Rydberg blockade on a ring of 6, at detuning Δ = 0

6 atoms are numbered around a ring, and neighbours are blockaded. No such pair may be doubly excited. In units of half the Rabi frequency, H = −Σ σˣᵢ − Δk on the allowed configurations, where k counts excited atoms and Δ = 0. Bound the lowest energy E₀.

Bounds, including those on Hψ/ψ, ⟨k⟩ and the cliques' levels, are rounded outwards (lower ones down, upper ones up). Widths come from the printed bounds.

Keeping the blockade only inside the cliques {1,6}, {2,3}, {4,5} enlarges the space, which can only lower the energy. Each clique is then a superatom whose drive grows as √size, with lowest level −√2 > −1.415, so E₀ ≥ −3×1.415 = −4.245.

Off-diagonal elements are ≤ 0, so E₀ ≥ min Hψ/ψ for any ψ > 0 (Barta). The N(k) configurations with k excitations leave at most F(k) atoms free to be excited. Take ψ = 0.71ᵏ. Then Hψ/ψ (last column) is lowest for an excited set that leaves the most free:
k | N | such a set | its free atoms | F | −k/0.71 − 0.71F ≥
0 | 1 | {} | {1…6} | 6 | −4.26
1 | 6 | {1} | {3,4,5} | 3 | −3.54
2 | 9 | {1,3} | {5} | 1 | −3.53
3 | 2 | {1,3,5} | {} | 0 | −4.23
So this ψ gives E₀ ≥ −4.26. From above, ψ = 0.65ᵏ weights the rows by N×0.4225ᵏ ≈ 1, 2.54, 1.61, 0.151. The unrounded weights give ⟨k⟩ ≥ 1.171, so E₀ ≤ −(2/0.65)⟨k⟩ ≤ −3.60.

Now let ψ be any function of k. Barta gives E₀ ≥ −3.7 if every ratio r(k) = ψ(k+1)/ψ(k) has F(k)r(k) ≤ 3.7 − k/r(k−1). Rounding each down:
  r(0) = 3.7/6 → 0.6166
  r(1) = (3.7 − 1/0.6166)/3 → 0.6927
  r(2) = (3.7 − 2/0.6927)/1 → 0.8127
and finally 3.7 − 3/0.8127 ≈ 0.0086 ≥ 0. This is a tridiagonal eigenproblem with squared off-diagonals (k+1)F(k) = 6, 6, 3. Rayleigh's upper bound replaces F(k) by its mean (k+1)N(k+1)/N(k), giving 6, 2²×9/6 ≈ 6.00, 3²×2/9 ≈ 2.00.

Barta's and Rayleigh's bounds, each optimized separately, with parameters counted after symmetry and widths relative to the 3.63027 that driving provably gains:
  ψ(k), from the two tridiagonal eigenvalues (3 parameters): [−3.6993, −3.6170], 2.3%
  × a factor per free atom (4 parameters): [−3.63028, −3.63027], <0.001%
  eigenvector (all 18 configurations): [−3.63028, −3.63027]

Elsewhere ψ(k) gives [−1.30, −1.29] at Δ = −4, [−7.42, −7.14] at Δ = 2 and [−60.15, −60.10] at Δ = 20. For large Δ the ends approach −3Δ − 3/Δ and −3Δ − 2.00/Δ.